Frustrating spins 1/2 on a pair of butterflies linked at the bodies

All 8 sites have spin s = 1/2. H = Σ J Sᵢ·Sⱼ over 12 bonds:
J = 1 on 1–3, 1–4, 1–5, 2–3, 2–4, 2–6, 5–7, 5–8, 6–7, 6–8
J = x on 1–2, 5–6
As x rises from 0, bound the first point x* at which the ground state's total spin changes.

Bounds are rounded outwards (lower ones down, upper ones up), and the intercepts and slopes of the states' lines are rounded up.

Write H = A + xB. For x ≤ 0, Lieb–Mattis applies to the sublattices {1,2,7,8} and {3,4,5,6}, of spins 4×1/2 = 2 and 4×1/2 = 2, so S = 0. Let E be the lowest energy with S = 0, and F that of the other 4 sectors. Certified diagonalization (<0.1 s) gives, at x = 0:
S | multiplets | energy ≥ | slope ⟨B⟩ ≤
0 | 14 | −4.221 | 0.478
1 | 28 | −3.567 | 0.456
2 | 20 | −2.299 | 0.372
3 | 7 | −0.119 | 0.501
The one sector left out has energy ≥ 2.499.

Split B into solvable pieces:
  S₁·S₂ ≥ −(1/2)×(1/2 + 1) = −0.75; likewise S₅·S₆
So B ≥ −2×0.75 = −1.5. By Weyl, F ≥ −3.567 − 1.5x while E's state at x = 0 gives E ≤ −4.22 + 0.478x, so x* ≥ 0.653/1.978 ≥ 0.330.

E and F are concave, so they lie above their chords and below their states' lines ⟨A⟩ + x⟨B⟩. The spin holds while one of E's lines is under F's chords, and has changed once one of F's lines is under E's chords.
x = 2: E ≥ −3.592 with line −2.704 − 0.443x, and F ≥ −3.399 (S = 1) with line −1.426 − 0.986x.
  [0, 2] is safe: at worst, where two of E's lines meet at 1.516/0.921, −3.433 < −3.429.

So S = 0 for every x up to 2, and x* is larger, if it exists. Classical spins start to cant near 1.00. Further diagonalization finds a ground state with S = 0 at x = 3, 5 and 10.